Keeping one direction of a positive remainder for a Coulomb-plus-cubic potential in three dimensions

(a) A particle in three dimensions has H = −∇² + V with V = r³/2 − 4/r (ħ²/2m = 1). E₀ is its lowest energy with angular momentum ℓ = 1. Compare V with a solvable potential, then improve that bound by the Cauchy–Schwarz inequality.
(b) As in (a), with V = 2r³ − 4/r.
(c) As in (a), with V = 4r³ − 4/r.

Bounds are rounded outwards (lower ones down, upper ones up). Percentages come from the rounded numbers as printed.

(a) Writing ψ = rYf(r), with Y a spherical harmonic, makes f a radial function in 5 dimensions, with ∇²f = f″ + 4f′/r and weight r⁴.

With the Coulomb potential V₀ = −8/r, H₀ has levels eₙ = −16/(n + 2)². It has φ = e^(−2r) at energy e₀ = −4 and a gap Δ = 20/9 above it. The remainder P = V − V₀ − 4 is nonnegative,
  r(V − V₀ − 4) = r⁴/2 − 4r + 4 = (r − 4/3)²(r²/2 + 4r/3 + 19/9) + (5/9)(r − 2/3)² ≥ 0
and dropping it gives E₀ ≥ −4 + 4 = 0.

Keep instead P ≥ |Pφ⟩⟨Pφ|/⟨P⟩ and H₀ ≥ e₀ + Δ(1 − |φ⟩⟨φ|). Their sum exceeds e₀ by at least the lower eigenvalue δ of a 2 × 2 matrix on the span of φ and Pφ, with trace Δ + ⟨P²⟩/⟨P⟩ and determinant Δ⟨P⟩. Averaging over the normalized φ², ⟨rⁿ⁺¹⟩/⟨rⁿ⟩ = (n + 5)/4, so ⟨1/r²⟩ = 4/3, ⟨1/r⟩ = 1, ⟨r²⟩ = 15/8, ⟨r³⟩ = 105/32 and ⟨r⁶⟩ = 4725/128. Then
  ⟨P⟩ = ⟨r³/2 − 4 + 4/r⟩ = 105/64 − 4 + 4 = 105/64
  ⟨P²⟩ = ⟨r⁶/4 − 4r³ + 4r² + 16 − 32/r + 16/r²⟩ = 4725/512 − 105/8 + 15/2 + 16 − 32 + 64/3 = 13727/1536
  trace = 20/9 + (13727/1536)/(105/64) = 2761/360 and determinant = 175/48
so E₀ ≥ δ = 2761/720 − √((2761/720)² − 175/48) > 0.509. From above, φ itself gives E₀ ≤ 105/64 < 1.641.

The state f = e^(−a²r²/2) has ⟨rⁿ⁺²⟩/⟨rⁿ⟩ = (n + 5)/(2a²) and ⟨r⟩ = 8/(3√π·a), and kinetic energy 5a²/2. So ⟨H⟩ = 5a²/2 + 4/(√π·a³) − 16a/(3√π), which has a minimum near a = 1.22, and a = 5/4 gives E₀ ≤ 125/32 + 256/(125√π) − 20/(3√π) < 1.301.

So 0.509 ≤ E₀ ≤ 1.301, a gap of 21% of the kinetic energy (3.78). Numerically (uncertified) E₀ ≈ 1.2503. On the same scale the lower bounds 0.000 and 0.509 miss it by 33% and 20%, and the upper bounds 1.641 and 1.301 by 10% and 1.3%. The projection recovers 41% of what dropping P lost.

(b) With the Coulomb potential V₀ = −12/r, H₀ has levels eₙ = −36/(n + 2)². It has φ = e^(−3r) at energy e₀ = −9 and a gap Δ = 5 above it. The remainder P = V − V₀ − 59/6 is nonnegative,
  r(V − V₀ − 59/6) = 2r⁴ − 59r/6 + 8 = r(r − 1)²(2r + 4) + 6(r − 83/72)² + 23/864 ≥ 0
and dropping it gives E₀ ≥ −9 + 59/6 = 5/6.

Averaging over the normalized φ², ⟨rⁿ⁺¹⟩/⟨rⁿ⟩ = (n + 5)/6, so ⟨1/r²⟩ = 3, ⟨1/r⟩ = 3/2, ⟨r²⟩ = 5/6, ⟨r³⟩ = 35/36 and ⟨r⁶⟩ = 175/54. Then
  ⟨P⟩ = ⟨2r³ − 59/6 + 8/r⟩ = 35/18 − 59/6 + 12 = 37/9
  ⟨P²⟩ = ⟨4r⁶ − 118r³/3 + 32r² + 3481/36 − 472/(3r) + 64/r²⟩ = 350/27 − 2065/54 + 80/3 + 3481/36 − 236 + 192 = 649/12
  trace = 5 + (649/12)/(37/9) = 2687/148 and determinant = 185/9
so E₀ ≥ 5/6 + δ = 5/6 + 2687/296 − √((2687/296)² − 185/9) > 2.04. From above, φ itself gives E₀ ≤ 5/6 + 37/9 = 89/18 < 4.95.

The state f = e^(−a²r²/2) has ⟨rⁿ⁺²⟩/⟨rⁿ⟩ = (n + 5)/(2a²) and ⟨r⟩ = 8/(3√π·a), and kinetic energy 5a²/2. So ⟨H⟩ = 5a²/2 + 16/(√π·a³) − 16a/(3√π), which has a minimum near a = 1.55, and a = 3/2 gives E₀ ≤ 45/8 + 128/(27√π) − 8/√π = 45/8 − 88/(27√π) < 3.79.

So 2.04 ≤ E₀ ≤ 3.79, a gap of 29% of the kinetic energy (6.05). Numerically (uncertified) E₀ ≈ 3.735. On the same scale the lower bounds 0.83 and 2.04 miss it by 48% and 28%, and the upper bounds 4.95 and 3.79 by 20% and 0.91%. The projection recovers 42% of what dropping P lost.

(c) With the Coulomb potential V₀ = −12/r, H₀ has levels eₙ = −36/(n + 2)². It has φ = e^(−3r) at energy e₀ = −9 and a gap Δ = 5 above it. The remainder P = V − V₀ − 23/2 is nonnegative,
  r(V − V₀ − 23/2) = 4r⁴ − 23r/2 + 8 = r(r − 1)²(4r + 8) + 12(r − 13/16)² + 5/64 ≥ 0
and dropping it gives E₀ ≥ −9 + 23/2 = 5/2.

Averaging over the normalized φ², ⟨rⁿ⁺¹⟩/⟨rⁿ⟩ = (n + 5)/6, so ⟨1/r²⟩ = 3, ⟨1/r⟩ = 3/2, ⟨r²⟩ = 5/6, ⟨r³⟩ = 35/36 and ⟨r⁶⟩ = 175/54. Then
  ⟨P⟩ = ⟨4r³ − 23/2 + 8/r⟩ = 35/9 − 23/2 + 12 = 79/18
  ⟨P²⟩ = ⟨16r⁶ − 92r³ + 64r² + 529/4 − 184/r + 64/r²⟩ = 1400/27 − 805/9 + 160/3 + 529/4 − 276 + 192 = 6911/108
  trace = 5 + (6911/108)/(79/18) = 9281/474 and determinant = 395/18
so E₀ ≥ 5/2 + δ = 5/2 + 9281/948 − √((9281/948)² − 395/18) > 3.69. From above, φ itself gives E₀ ≤ 5/2 + 79/18 = 62/9 < 6.89.

The state f = e^(−a²r²/2) has ⟨rⁿ⁺²⟩/⟨rⁿ⟩ = (n + 5)/(2a²) and ⟨r⟩ = 8/(3√π·a), and kinetic energy 5a²/2. So ⟨H⟩ = 5a²/2 + 32/(√π·a³) − 16a/(3√π), which has a minimum near a = 1.75, and a = 5/3 gives E₀ ≤ 125/18 + 864/(125√π) − 80/(9√π) < 5.83.

So 3.69 ≤ E₀ ≤ 5.83, a gap of 28% of the kinetic energy (7.73). Numerically (uncertified) E₀ ≈ 5.733. On the same scale the lower bounds 2.50 and 3.69 miss it by 42% and 26%, and the upper bounds 6.89 and 5.83 by 15% and 1.3%. The projection recovers 37% of what dropping P lost.